Temple's inequality by Wick ordering in three dimensions

(a) A particle in three dimensions has H = −∇² + V with V = x⁴/5 + x²y² + x²z² + y⁴/4 + y²z²/4 + 2z⁴ + y² + 4z² (ħ²/2m = 1). E₀ is its lowest energy. Enclose E₀ from the mean and variance of H in a Gaussian.
(b) As in (a), with V = x⁴/5 + x²y² + x²z² + y⁴/4 + y²z²/4 + 2z⁴ + x² + y² + 4z².
(c) As in (a), with V = x⁴/5 + x²y² + x²z² + y⁴/4 + y²z²/4 + 2z⁴ + 4x² + y² + 4z².

Bounds are rounded outwards (lower ones down, upper ones up), and energy variances are rounded up. Gaps and percentages come from the rounded numbers as printed.

(a) The ground state is unchanged by every reversal of coordinates that keeps V; let E₁ be the next such level. With V₀ = x² + 16y²/9 + 64z²/9,
  V − V₀ = (1/5)(x² + 5y²/8 + 15z²/8 − 5/2)² + (11/64)(y² − 7z²/11 − 4/9)² + (27/22)(z² − 44/81)² + 3x²y²/4 + x²z²/4 − 400/243
V₀'s first such excited state is the one that grows as x² times its Gaussian, at 1 + 4/3 + 8/3 + 2 + 2 = 9, so E₁ ≥ 9 − 400/243 > 73/10 = ρ. If E₁ ≥ ρ, then (H − E₀)(H − ρ) ≥ 0, so a state of mean energy η < ρ and variance σ² gives Temple's bounds η − σ²/(ρ − η) ≤ E₀ ≤ η.

If a Gaussian φ² gives x the variance α, the Wick powers :x²: = x² − α, :x³: = x³ − 3αx and :x⁴: = x⁴ − 6αx² + 3α² are orthogonal, with ⟨(:xⁿ:)²⟩ = n!αⁿ. Mixed powers are their products. In them, the constant term of Hφ/φ is η and the rest gives σ².

Take φ = e^(−x²/2 − y² − 3z²/2), with variances (1/2, 1/4, 1/6). Then
  Hφ/φ = x⁴/5 + x²y² + x²z² + y⁴/4 + y²z²/4 + 2z⁴ − x² − 3y² − 5z² + 6
    = (1/5):x⁴: + :x²y²: + :x²z²: + (1/4):y⁴: + (1/4):y²z²: + 2:z⁴: + (1/60):x²: − (25/12):y²: − (39/16):z²: + 4319/960
  σ² = (1/5)²(3/2) + (1/16) + (1/36) + (1/4)²(3/32) + (1/4)²(1/144) + 2²(1/54) + (1/60)²(1/2) + (25/12)²(1/8) + (39/16)²(1/18) ≤ 1.11
with 49% of that from :y²:. So η = 4319/960 and E₀ ≥ 4319/960 − 1.11/(73/10 − 4319/960) > 4.102.

Take φ = e^(−x²/2 − 3y²/4 − 4z²/3), with variances (1/2, 1/3, 3/16). Then
  Hφ/φ = x⁴/5 + x²y² + x²z² + y⁴/4 + y²z²/4 + 2z⁴ − x² − 5y²/4 − 28z²/9 + 31/6
    = (1/5):x⁴: + :x²y²: + :x²z²: + (1/4):y⁴: + (1/4):y²z²: + 2:z⁴: + (29/240):x²: − (13/64):y²: − (5/18):z²: + 8423/1920
  σ² = (1/5)²(3/2) + (1/9) + (9/256) + (1/4)²(8/27) + (1/4)²(1/64) + 2²(243/8192) + (29/240)²(1/2) + (13/64)²(2/9) + (5/18)²(9/128) ≤ 0.367
with 32% of that from :z⁴:. So η = 8423/1920 and E₀ ≥ 8423/1920 − 0.367/(73/10 − 8423/1920) > 4.260.

So 4.260 ≤ E₀ ≤ 4.387, a gap of 2.9% of the zero-point energy. Numerically (uncertified) E₀ ≈ 4.3619. On the same scale the lower bounds 4.102 and 4.260 miss it by 6.0% and 2.3%, and the upper bounds 4.499 and 4.387 by 3.1% and 0.58%.

(b) With V₀ = 9x²/4 + 9y²/4 + 25z²/4,
  V − V₀ = (1/5)(x² + 5y²/8 + 15z²/8 − 25/8)² + (11/64)(y² − 7z²/11 − 15/11)² + (27/22)(z² − 1/12)² + 3x²y²/4 + x²z²/4 − 73/32
V₀'s first such excited state is the one that grows as x² times its Gaussian, at 3/2 + 3/2 + 5/2 + 3 + 3 = 23/2, so E₁ ≥ 23/2 − 73/32 > 46/5 = ρ.

Take φ = e^(−3x²/4 − 3y²/4 − 5z²/4), with variances (1/3, 1/3, 1/5). Then
  Hφ/φ = x⁴/5 + x²y² + x²z² + y⁴/4 + y²z²/4 + 2z⁴ − 5x²/4 − 5y²/4 − 9z²/4 + 11/2
    = (1/5):x⁴: + :x²y²: + :x²z²: + (1/4):y⁴: + (1/4):y²z²: + 2:z⁴: − (19/60):x²: − (11/30):y²: + (17/30):z²: + 4321/900
  σ² = (1/5)²(8/27) + (4/81) + (4/225) + (1/4)²(8/27) + (1/4)²(4/225) + 2²(24/625) + (19/60)²(2/9) + (11/30)²(2/9) + (17/30)²(2/25) ≤ 0.331
with 46% of that from :z⁴:. So η = 4321/900 and E₀ ≥ 4321/900 − 0.331/(46/5 − 4321/900) > 4.725.

So 4.725 ≤ E₀ ≤ 4.802, a gap of 1.6% of the zero-point energy. Numerically (uncertified) E₀ ≈ 4.7769. On the same scale the lower bound misses it by 1.1%, and the upper by 0.53%.

(c) With V₀ = 4x² + 9y²/4 + 25z²/4,
  V − V₀ = x⁴/5 + (1/4)(y² + z²/2 − 5/2)² + (31/16)(z² − 13/31)² + x²y² + x²z² − 59/31
V₀'s first such excited state is the one that grows as y² times its Gaussian, at 2 + 3/2 + 5/2 + 3 + 3 = 12, so E₁ ≥ 12 − 59/31 > 10 = ρ.

Take φ = e^(−5x²/4 − 3y²/4 − 5z²/4), with variances (1/5, 1/3, 1/5). Then
  Hφ/φ = x⁴/5 + x²y² + x²z² + y⁴/4 + y²z²/4 + 2z⁴ − 9x²/4 − 5y²/4 − 9z²/4 + 13/2
    = (1/5):x⁴: + :x²y²: + :x²z²: + (1/4):y⁴: + (1/4):y²z²: + 2:z⁴: − (443/300):x²: − (1/2):y²: + (13/30):z²: + 2827/500
  σ² = (1/5)²(24/625) + (4/225) + (4/625) + (1/4)²(8/27) + (1/4)²(4/225) + 2²(24/625) + (443/300)²(2/25) + (1/2)²(2/9) + (13/30)²(2/25) ≤ 0.444
with 39% of that from :x²:. So η = 2827/500 and E₀ ≥ 2827/500 − 0.444/(10 − 2827/500) > 5.551.

So 5.551 ≤ E₀ ≤ 5.654, a gap of 1.8% of the zero-point energy. Numerically (uncertified) E₀ ≈ 5.6151. On the same scale the lower bound misses it by 1.1%, and the upper by 0.69%.